Bose–Hubbard model on the honeycomb lattice at filling 1/4

Each site of the infinite honeycomb lattice holds any number of bosons, n = b†b. A site has 3 neighbours.
H = −Σ_⟨ij⟩ K_ij + Σ u_i, with K_ij = b_i†b_j + h.c. and u = 10n(n − 1).
Bound e, the lowest energy per site at mean density ⟨n⟩ = 1/4.

Bounds and percentage ranges are rounded outwards (lower ends down, upper ends up). Gaps and other percentages come from the printed numbers.

Anderson's bound writes H as a sum of overlapping cluster Hamiltonians h, each at least its lowest level. A chemical potential handles the density: replacing u by v = u + 3n shifts e by 0.75. Each h conserves N = Σ n, so small N can be diagonalized (levels at or near the minimum are rounded down, to certified floors). For the tail of large N, h is bounded by a sum of one-site floors, since ±K_ij ≤ n_i + n_j.
A bond has h = −K₁₂ + (1/3)(v₁ + v₂). On |1, 1⟩, |2, 0⟩ (symmetrized) it is [2, −2; −2, 26/3]. For N = 0…2 the lowest levels are 0, −0.0001, 1.446. For whole n the floor is (10/3)n² − (10/3)n ≥ 0 on each end, so h ≥ 0 for all N. So e ≥ −0.75 + 3/2 × (−0.0001) ≥ −0.751.

Trial states bound e from above. The best Gutzwiller product of one-site states that was found has probabilities P(0), P(1), … ≈ 0.752, 0.247, 0.001, <0.001, … with |⟨b⟩| = 0.46. From its unrounded amplitudes, on-site energy 0.032 and hopping −0.6316 give e ≤ −0.599. Products of clusters of 2 sites, holding 1/3 of the bonds, give −0.609. Those of 4 sites, holding 1/2 of the bonds, give −0.616.

In the table, a cluster's bonds first have equal weights within a class, each with its share of its ends. Then each u, n and bond gets its own weight. The chemical potential is optimized for every entry. Sectors up to the listed N are certified one by one, on symmetric states, which hold the lowest level by Perron–Frobenius. A star is all the bonds at one site. A double star is a bond and every bond that touches it. A ball of radius 2 has the sites within two steps of one, and their bonds. Gaps from the reweighted bounds to −0.616 are relative to T = 0.642, the size of the hopping energy in the cluster product.
clusters | sites | N ≤ | states in the largest sector | e ≥ (equal) | e ≥ (reweighted) | gap | seconds
bonds | 2 | 24 | 13 | −0.751 | −0.751 | 21% | 0.07
stars | 4 | 5 | 16 | −0.751 | −0.751 | 21% | 0.05
double stars | 6 | 7 | 154 | −0.696 | −0.689 | 11% | 0.2
hexagons | 6 | 7 | 76 | −0.694 | −0.694 | 12% | 0.05
balls of radius 2 | 10 | 12 | 13052 | −0.688 | −0.670 | 8.4% | 4

Once averaged over the lattice's symmetries, a state has the same ⟨n⟩, ⟨u⟩ and ⟨K⟩ throughout each class, and reweighting exploits that. The optimum of the equally weighted balls of radius 2 has these uncertified averages:
part | averages | its best share of the class's u or K
α: 1 site of degree 3 | ⟨n⟩ = 0.19, ⟨u⟩ = 0.013 | 0.29
β: 3 sites of degree 3 | ⟨n⟩ = 0.26, ⟨u⟩ = 0.008 | 0.51
γ: 6 sites of degree 1 | ⟨n⟩ = 0.27, ⟨u⟩ = 0.005 | 0.20
3 bonds α–β | ⟨K⟩ = 0.36 | 0.60
6 bonds β–γ | ⟨K⟩ = 0.52 | 0.40
After reweighting, ⟨u⟩ = 0.015 on sites and ⟨K⟩ = 0.46 on bonds. Leaving the weights of n, of u or of the bonds unoptimized gives −0.680, −0.672 or −0.685. With all weights free, also making equivalent sites agree on every P(n) up to n = 4 adds nothing visible. At the reweighted optimum (−0.670) the 10-site cluster has N = 2 and 3 with weights 0.50 and 0.50, and P(n) ≈ 0.751, 0.248, 0.001, <0.001, … on a site of degree 3, against 0.751, 0.248, 0.001, <0.001, … in the cluster product. Thus −0.670 ≤ e ≤ −0.616, and the Gutzwiller bound is too high by 2.6% to 12% of T.

With the hopping scaled by s, using reweighted double stars:
s | e ≥ | Gutzwiller e ≤ | its largest |⟨b⟩|
1/4 | −0.170 | −0.143 | 0.44
1/2 | −0.342 | −0.291 | 0.45
3/4 | −0.515 | −0.443 | 0.45
5/4 | −0.865 | −0.759 | 0.46
3/2 | −1.042 | −0.921 | 0.47
2 | −1.398 | −1.253 | 0.47
As e is concave in s, the true hopping energy at s = 1 is at least (−1.398 + 0.616)/1 = −0.782 and at most (−0.616 + 0.17)/0.75 < −0.594.